Bazley against Temple for masses 1.2, 1 and 20 and charges −3/2, −1 and 4

In the 3D continuum (ħ = 1), three particles with masses 1.2, 1 and 20 and charges −3/2, −1 and 4 have
H = 5p₁²/12 + p₂²/2 + p₃²/40 + 3/(2r₁₂) − 6/r₁₃ − 4/r₂₃.
E is the bottom of the spectrum at zero total momentum.

Final and intermediate bounds are rounded outwards (lower ones down, upper ones up), with the masses around a fixed centre rounded up. Gaps come from the printed bounds.

1. Bazley's projection. Since p₃² = (p₁ + p₂)² = p₁²/2 − p₂² + 2((1/2)p₁ + p₂)², the kinetic energy is at least that of masses 1.17 and 1.06 around a fixed centre. Without 3/(2r₁₂) the ground state is exp(−7.02r₁₃ − 4.24r₂₃), at −21.06 − 8.48 = −29.54, and the next level is 6.36 higher. That alone gives E ≥ −29.54. The bare ground state has ⟨r₁₂⟩ = 3/14.04 + 3/8.48 − (3·7.02² + 7·7.02·4.24 + 3·4.24²)/(2·11.26³) ≤ 0.4239, so by Cauchy–Schwarz 3/(2r₁₂) is at least (3/2)/0.4239 times its projector. That lifts this one state and leaves the next level where it is.
E ≥ −29.54 + min((3/2)/0.4239, 6.36) ≥ −26.002. It also shows that H's second level is at least −23.18.

2. Unscreened exponents. For ψ = exp(−6.79r₁₃ − 3.81r₂₃),
Hψ/ψ = −8395079/300000 − 13/(6000r₁₃) + 0.0005/r₂₃ + 3/(2r₁₂) − 1.293495·cos θ, with θ the angle at 3.
1/r₁₃ has mean and standard deviation 6.79, and 1/r₂₃ has 3.81; cos θ has mean 0 and variance 1/3. These are independent. Particle 2's cloud has the potential 1/r − (3.81 + 1/r)e^(−7.62r), and ⟨1/r₁₂²⟩ = ∫k dk/((1 + k²/184.4164)(1 + k²/58.0644))².
⟨1/r₁₂⟩ = 6.79·3.81·(6.79² + 3·6.79·3.81 + 3.81²)/10.6³ ≈ 3.00247
⟨1/r₁₂²⟩ = 2·25.8699²·60.6202/31.588² − 8·25.8699⁴·ln(6.79/3.81)/31.588³ ≈ 15.6295, so Var(1/r₁₂) ≈ 6.6147
⟨1/(r₁₂r₁₃)⟩ = 6.79²·3.81·14.41/10.6² ≈ 22.5277, so their covariance is about 2.1409
⟨1/(r₁₂r₂₃)⟩ = 3.81²·6.79·17.39/10.6² ≈ 15.2548, so their covariance is about 3.8154
⟨cos θ/r₁₂⟩ = 25.8699²/10.6³ ≈ 0.56192
H's mean is −8395079/300000 − (13/6000)·6.79 + 0.0005·3.81 + (3/2)·3.00247, between −23.493 and −23.492, so E ≤ −23.492. Its variance, about ((13/6000)·6.79)² + (0.0005·3.81)² + 1.293495²/3 + (9/4)·6.6147 − 0.0065·2.1409 + 0.0015·3.8154 − 3.880485·0.56192, is at most 13.26.
Temple's inequality, mean − variance/(second level − mean), gives E ≥ −23.493 − 13.26/(23.492 − 23.18) = −65.993.

3. Screened exponents. For ψ = exp(−6.6r₁₃ − 3r₂₃),
Hψ/ψ = −23.964 − 0.17/r₁₃ − 0.85/r₂₃ + 3/(2r₁₂) − 0.99·cos θ.
1/r₁₃ has mean and standard deviation 6.6, and 1/r₂₃ has 3.
⟨1/r₁₂⟩ = 6.6·3·(6.6² + 3·6.6·3 + 3²)/9.6³ ≈ 2.5056152
⟨1/r₁₂²⟩ = 2·19.8²·52.56/34.56² − 8·19.8⁴·ln(6.6/3)/34.56³ ≈ 11.017976, so Var(1/r₁₂) ≈ 4.7399
⟨1/(r₁₂r₁₃)⟩ = 6.6²·3·12.6/9.6² ≈ 17.866406, so their covariance is about 1.3293
⟨1/(r₁₂r₂₃)⟩ = 3²·6.6·16.2/9.6² ≈ 10.441406, so their covariance is about 2.9246
⟨cos θ/r₁₂⟩ = 19.8²/9.6³ ≈ 0.44312
H's mean is −23.964 − 0.17·6.6 − 0.85·3 + (3/2)·2.5056152, between −23.878 and −23.877, so E ≤ −23.877. Its variance, about (0.17·6.6)² + (0.85·3)² + 0.99²/3 + (9/4)·4.7399 − 0.51·1.3293 − 2.55·2.9246 − 2.97·0.44312, is at most 9.302.
Temple's inequality gives E ≥ −23.878 − 9.302/(23.877 − 23.18) ≥ −37.224.

4. Retuned exponents, aimed at Temple's bound. For ψ = exp(−6.73r₁₃ − 3r₂₃),
Hψ/ψ = −29675237/1200000 − 331/(6000r₁₃) − 0.85/r₂₃ + 3/(2r₁₂) − 1.0095·cos θ.
1/r₁₃ has mean and standard deviation 6.73, and 1/r₂₃ has 3.
⟨1/r₁₂⟩ = 6.73·3·(6.73² + 3·6.73·3 + 3²)/9.73³ ≈ 2.517547
⟨1/r₁₂²⟩ = 2·20.19²·54.2929/36.2929² − 8·20.19⁴·ln(6.73/3)/36.2929³ ≈ 11.13702, so Var(1/r₁₂) ≈ 4.7990
⟨1/(r₁₂r₁₃)⟩ = 6.73²·3·12.73/9.73² ≈ 18.27065, so their covariance is about 1.3276
⟨1/(r₁₂r₂₃)⟩ = 3²·6.73·16.46/9.73² ≈ 10.53081, so their covariance is about 2.9782
⟨cos θ/r₁₂⟩ = 20.19²/9.73³ ≈ 0.44252
H's mean is −29675237/1200000 − (331/6000)·6.73 − 0.85·3 + (3/2)·2.517547, between −23.875 and −23.874, so E ≤ −23.874. Its variance, about ((331/6000)·6.73)² + (0.85·3)² + 1.0095²/3 + (9/4)·4.7990 − 0.1655·1.3276 − 2.55·2.9782 − 3.0285·0.44252, is at most 8.624.
Temple's inequality gives E ≥ −23.875 − 8.624/(23.874 − 23.18) ≥ −36.302.

Result: −26.002 ≤ E ≤ −23.877. Relative to the trial state's total binding, 23.877, the gaps are 23.7% (no repulsion), 8.9% (Bazley), 176% (Temple, unscreened exponents), 55.9% (Temple, screened exponents) and 52.0% (Temple, retuned exponents). A large basis gives −23.950 (uncertified), 2.052 above the lower bound and 0.073 below the upper. By Eckart's inequality, the ground state's weight in exp(−6.6r₁₃ − 3r₂₃) is at least (23.877 − 23.18)/(26.002 − 23.18) ≥ 0.24.

Second case. Three particles with masses 1.2, 1 and 20 and charges −1, −1 and 6 have
H = 5p₁²/12 + p₂²/2 + p₃²/40 + 1/r₁₂ − 6/r₁₃ − 6/r₂₃.

1. Bazley's projection. Since p₃² = (p₁ + p₂)² = p₁²/5 − p₂²/4 + (5/4)(0.8p₁ + p₂)², the kinetic energy is at least that of masses 1.19 and 1.02 around a fixed centre. Without 1/r₁₂ the ground state is exp(−7.14r₁₃ − 6.12r₂₃), at −21.42 − 18.36 = −39.78, and the next level is 13.77 higher. That alone gives E ≥ −39.78. The bare ground state has ⟨r₁₂⟩ = 3/14.28 + 3/12.24 − (3·7.14² + 7·7.14·6.12 + 3·6.12²)/(2·13.26³) ≤ 0.3327, so by Cauchy–Schwarz 1/r₁₂ is at least 1/0.3327 times its projector.
E ≥ −39.78 + min(1/0.3327, 13.77) ≥ −36.775. It also shows that H's second level is at least −26.01.

2. Unscreened exponents. For ψ = exp(−6.79r₁₃ − 5.71r₂₃),
Hψ/ψ = −11243939/300000 − 13/(6000r₁₃) − 0.0045/r₂₃ + 1/r₁₂ − 1.938545·cos θ, with θ the angle at 3.
1/r₁₃ has mean and standard deviation 6.79, and 1/r₂₃ has 5.71; cos θ has mean 0 and variance 1/3. These are independent. Particle 2's cloud has the potential 1/r − (5.71 + 1/r)e^(−11.42r), and ⟨1/r₁₂²⟩ = ∫k dk/((1 + k²/184.4164)(1 + k²/130.4164))².
⟨1/r₁₂⟩ = 6.79·5.71·(6.79² + 3·6.79·5.71 + 5.71²)/12.5³ ≈ 3.87130
⟨1/r₁₂²⟩ = 2·38.7709²·78.7082/13.5² − 8·38.7709⁴·ln(6.79/5.71)/13.5³ ≈ 25.6160, so Var(1/r₁₂) ≈ 10.629
⟨1/(r₁₂r₁₃)⟩ = 6.79²·5.71·18.21/12.5² ≈ 30.6807, so their covariance is about 4.3946
⟨1/(r₁₂r₂₃)⟩ = 5.71²·6.79·19.29/12.5² ≈ 27.3309, so their covariance is about 5.2258
⟨cos θ/r₁₂⟩ = 38.7709²/12.5³ ≈ 0.76963
H's mean is −11243939/300000 − (13/6000)·6.79 − 0.0045·5.71 + 3.87130, between −33.649 and −33.648, so E ≤ −33.648. Its variance, about ((13/6000)·6.79)² + (0.0045·5.71)² + 1.938545²/3 + 10.629 − (13/3000)·4.3946 − 0.009·5.2258 − 3.87709·0.76963, is at most 8.833.
Temple's inequality, mean − variance/(second level − mean), gives E ≥ −33.649 − 8.833/(33.648 − 26.01) ≥ −34.806.

3. Screened exponents. For ψ = exp(−6.5r₁₃ − 5.3r₂₃),
Hψ/ψ = −100223/3000 − 31/(120r₁₃) − 0.435/r₂₃ + 1/r₁₂ − 1.7225·cos θ.
1/r₁₃ has mean and standard deviation 6.5, and 1/r₂₃ has 5.3.
⟨1/r₁₂⟩ = 6.5·5.3·(6.5² + 3·6.5·5.3 + 5.3²)/11.8³ ≈ 3.64182
⟨1/r₁₂²⟩ = 2·34.45²·70.34/14.16² − 8·34.45⁴·ln(6.5/5.3)/14.16³ ≈ 22.6821, so Var(1/r₁₂) ≈ 9.4192
⟨1/(r₁₂r₁₃)⟩ = 6.5²·5.3·17.1/11.8² ≈ 27.5001, so their covariance is about 3.8283
⟨1/(r₁₂r₂₃)⟩ = 5.3²·6.5·18.3/11.8² ≈ 23.9967, so their covariance is about 4.6951
⟨cos θ/r₁₂⟩ = 34.45²/11.8³ ≈ 0.72232
H's mean is −100223/3000 − (31/120)·6.5 − 0.435·5.3 + 3.64182, between −33.751 and −33.750, so E ≤ −33.750. Its variance, about ((31/120)·6.5)² + (0.435·5.3)² + 1.7225²/3 + 9.4192 − (31/60)·3.8283 − 0.87·4.6951 − 3.445·0.72232, is at most 9.993.
Temple's inequality gives E ≥ −33.751 − 9.993/(33.750 − 26.01) ≥ −35.043.

4. Retuned exponents, aimed at Temple's bound. For ψ = exp(−6.7r₁₃ − 5.6r₂₃),
Hψ/ψ = −87097/2400 − 49/(600r₁₃) − 0.12/r₂₃ + 1/r₁₂ − 1.876·cos θ.
1/r₁₃ has mean and standard deviation 6.7, and 1/r₂₃ has 5.6.
⟨1/r₁₂⟩ = 6.7·5.6·(6.7² + 3·6.7·5.6 + 5.6²)/12.3³ ≈ 3.80691
⟨1/r₁₂²⟩ = 2·37.52²·76.25/13.53² − 8·37.52⁴·ln(6.7/5.6)/13.53³ ≈ 24.7735, so Var(1/r₁₂) ≈ 10.281
⟨1/(r₁₂r₁₃)⟩ = 6.7²·5.6·17.9/12.3² ≈ 29.7427, so their covariance is about 4.2364
⟨1/(r₁₂r₂₃)⟩ = 5.6²·6.7·19/12.3² ≈ 26.3873, so their covariance is about 5.0686
⟨cos θ/r₁₂⟩ = 37.52²/12.3³ ≈ 0.75650
H's mean is −87097/2400 − (49/600)·6.7 − 0.12·5.6 + 3.80691, between −33.703 and −33.702, so E ≤ −33.702. Its variance, about ((49/600)·6.7)² + (0.12·5.6)² + 1.876²/3 + 10.281 − (49/300)·4.2364 − 0.24·5.0686 − 3.752·0.75650, is at most 7.459.
Temple's inequality gives E ≥ −33.703 − 7.459/(33.702 − 26.01) ≥ −34.673.

Result: −34.673 ≤ E ≤ −33.750. Relative to the trial state's total binding, 33.750, the gaps are 17.9% (no repulsion), 9.0% (Bazley), 3.1% (Temple, unscreened exponents), 3.8% (Temple, screened exponents) and 2.7% (Temple, retuned exponents). A large basis gives −33.791 (uncertified). By Eckart's inequality, the ground state's weight in exp(−6.5r₁₃ − 5.3r₂₃) is at least (33.750 − 26.01)/(34.673 − 26.01) ≥ 0.89.